Weighted clusters for the spin-1 Heisenberg model on a three-coordinated tetragonal net, J = (0.8, 1, 0.2)

Spins 1 sit on an infinite three-coordinated tetragonal net. Its 3D cell has eight sites (A1 to A8), and A4(1,0,0) is A4 shifted by (1,0,0) cells. Each cell's twelve bonds form three symmetry classes:
class 1, J₁ = 0.8: A1–A3, A2–A4(1,0,0), A5–A8(0,−1,0), A6–A7 (making dimers)
class 2, J₂ = 1: A1–A2, A3–A4, A5–A6, A7–A8 (making dimers)
class 3, J₃ = 0.2: A1–A6(0,0,−1), A2–A8, A3–A7(−1,−1,−1), A4–A5 (making dimers)
H = Σ J Sᵢ·Sⱼ counts each bond once, with ħ = 1. Bound the ground-state energy per site, e.

Bounds are rounded outwards (lower ones down, upper ones up). Gaps and percentages come from the printed numbers.

Let c₁, c₂, c₃ be the means of ⟨S·S⟩ over each class. Then e = 0.4 c₁ + 0.5 c₂ + 0.1 c₃. Adding angular momenta shows c₁ + c₂ ≥ −3 on a two-arm star (A1, A2, A3) and c₂ + c₃ ≥ −3 on a two-arm star (A1, A2, A6(0,0,−1)). Multiplying by 0.4 and 0.1 and summing gives e ≥ −1.5000.

Any state bounds e from above. These repeat a unit along the given cell vectors, perhaps with commuting or disjoint gates on top, so that interval arithmetic can evaluate them on the infinite lattice.
optimized unit | repeated by | e ≤
16 unentangled spins | (1,1,2) (1,0,0) (0,1,0) | −1 + 10⁻⁶
16 spins with 24 commuting gates exp(−iθSᶻSᶻ), one a bond, in local axes | (1,1,2) (1,0,0) (0,1,0) | −1.2356
two 8-site clusters | (1,1,2) (1,0,0) (0,1,0) | −1.2285
two 8-site clusters joined by four 3-site and two 2-site gates | (1,1,2) (1,0,0) (0,1,0) | −1.2880

For Anderson's cluster bound, spread one cell's total couplings, 3.2 for c₁, 4 for c₂ and 0.8 for c₃, over the matching terms in a cluster, to make an operator W. Averaged over its symmetry copies, ⟨W⟩ = 8e in the ground state, so e ≥ λ/8 for its lowest eigenvalue λ. The weights can be tuned, and other terms added with weights that cancel over equivalent places, since neither changes that average. These are five of 37 clusters tried with tuned weights, each the best trade-off of bound and simplicity in its size range, except IV, picked as a weaker contrast:
I, A1 with its three neighbours and one further site: A1, A2, A6(0,0,−1), A3, A4
II, A1 with its three neighbours and two further sites: A1, A2, A6(0,0,−1), A3, A4(1,0,0), A4
III, a class-2 bond with its four neighbours and two further sites: A1, A2, A8, A6(0,0,−1), A3, A4(1,0,0), A4, A3(1,0,0)
IV, an octagon: A1, A2, A8, A7, A6, A5, A4, A3
V, a class-2 bond with its four neighbours and four further sites: A1, A2, A8, A6(0,0,−1), A3, A4(1,0,0), A4, A3(1,0,0), A7, A5(0,0,−1)

The table has certified lower bounds on e, with the number of free weights in brackets. The gap is from a row's best bound to the best trial state's energy, relative to that energy's magnitude, 1.2880.
cluster | sites | bonds by class | equal weights | tuned weights | added pair terms | added four-site terms | gap | seconds
I | 5 | 1+2+1 | −1.4079 | −1.4029 (1) | −1.4029 (4) | none free | 8.9% | <0.1
II | 6 | 2+2+1 | −1.4472 | −1.3903 (2) | −1.3902 (8) | none free | 7.9% | 0.2
III | 8 | 2+3+2 | −1.3939 | −1.3631 (1) | −1.3624 (4) | none free | 5.8% | 0.9
IV | 8 | 2+4+2 | −1.4328 | none free | none free | none free | 11% | 0.1
V | 10 | 2+5+2 | −1.4544 | −1.3565 (2) | −1.3489 (10) | not run | 4.7% | 30
On V, tuned weights close 59% of the gap from −1.4544 and added pair terms 4.6%. The 6 sites of II beat the 8 of IV by 0.0426.

Number the sites of III from 1 to 8. Each row's terms share its weight evenly.
for | terms | equal weight | mean in a ground state of that W | tuned weight
c₁ | 1–5, 2–6 | 3.2 | −1.318 | 3.2
c₂ | 1–2 | 4/3 | −1.278 | 2.8
c₂ | 5–7, 6–8 | 8/3 | −1.614 | 1.2
c₃ | 1–4, 2–3 | 0.8 | −1.155 | 0.8
Equal weights let c₂ be −1.614 on 5–7 but −1.278 on the equivalent 1–2. Tuning gives these two terms the weights 0.60 and 2.8, and both means become −1.485 in a mixture of the tuned W's lowest states. For total Sᶻ = 0, 1, 2, 3, 4, W's lowest levels are −10.9047, −10.8233, −10.6427, −10.3065, −9.4868, and no other sector goes below the least of them. With these rounded weights, interval Cholesky factorization proves W ≥ −10.9047, so e ≥ −1.3631.

That optimum still tells apart operators that the lattice makes equivalent. Added terms equalize the set below, the best of up to four tried, using one of the three further free weights.
added terms | mean beforehand | weight
S·S on 1–6, 2–5 | 0.868 | −1.1
S·S on 1–7, 2–8 | 0.876 | 1.1
The four earlier weights are now 3.2, 2.2, 1.8, 0.8. With this rounding, W ≥ −10.9007, so e ≥ −1.3626, a gain of 0.0005. The table's −1.3624 comes from a separate certificate, with all four free weights tuned to seven decimals.

The best lower bound is the table's entry for V with added pair terms, whose certificate isn't printed. So −1.3489 ≤ e ≤ −1.2880, which is 0.2880 to 0.3489 below the unentangled state's −1. Quantum Monte Carlo on 1152 sites at temperature 1/20 gives an uncertified −1.3007 ± 0.0003, 79% of the way from the lower bound to the upper.
uncertified mean | optimum of cluster V | best trial state | difference × coefficient in e
c₁ | −1.3144 | −1.2424 | 0.0288
c₂ | −1.4777 | −1.4491 | 0.0143
c₃ | −0.8420 | −0.6658 | 0.0176
The last column adds up to 0.0607, which differs from cluster V's gap of 0.0609 owing to rounding.

Retuning cluster III, without added terms, at other values of J₁ gives these bounds, beside its uncertified means:
J₁ | e ≥ | c₁ | c₂ | c₃
0.2 | −1.0596 | −0.53 | −1.86 | −0.77
0.4 | −1.1330 | −0.92 | −1.72 | −0.91
0.6 | −1.2383 | −1.17 | −1.59 | −0.94
1 | −1.5005 | −1.42 | −1.40 | −0.90
1.2 | −1.6468 | −1.50 | −1.32 | −0.88
1.6 | −1.9598 | −1.62 | −1.16 | −0.82
Used as a trial state at another J₁, the original ground state has energy e + (0.5 c₁)(J₁ − 0.8), which can't be below that row's bound. Since e ≤ −1.2880, J₁ = 1.6 gives c₁ ≥ (−1.9598 + 1.2880)/0.4 ≥ −1.680 and J₁ = 0.4 gives c₁ ≤ (−1.1330 + 1.2880)/(−0.2) ≤ −0.775.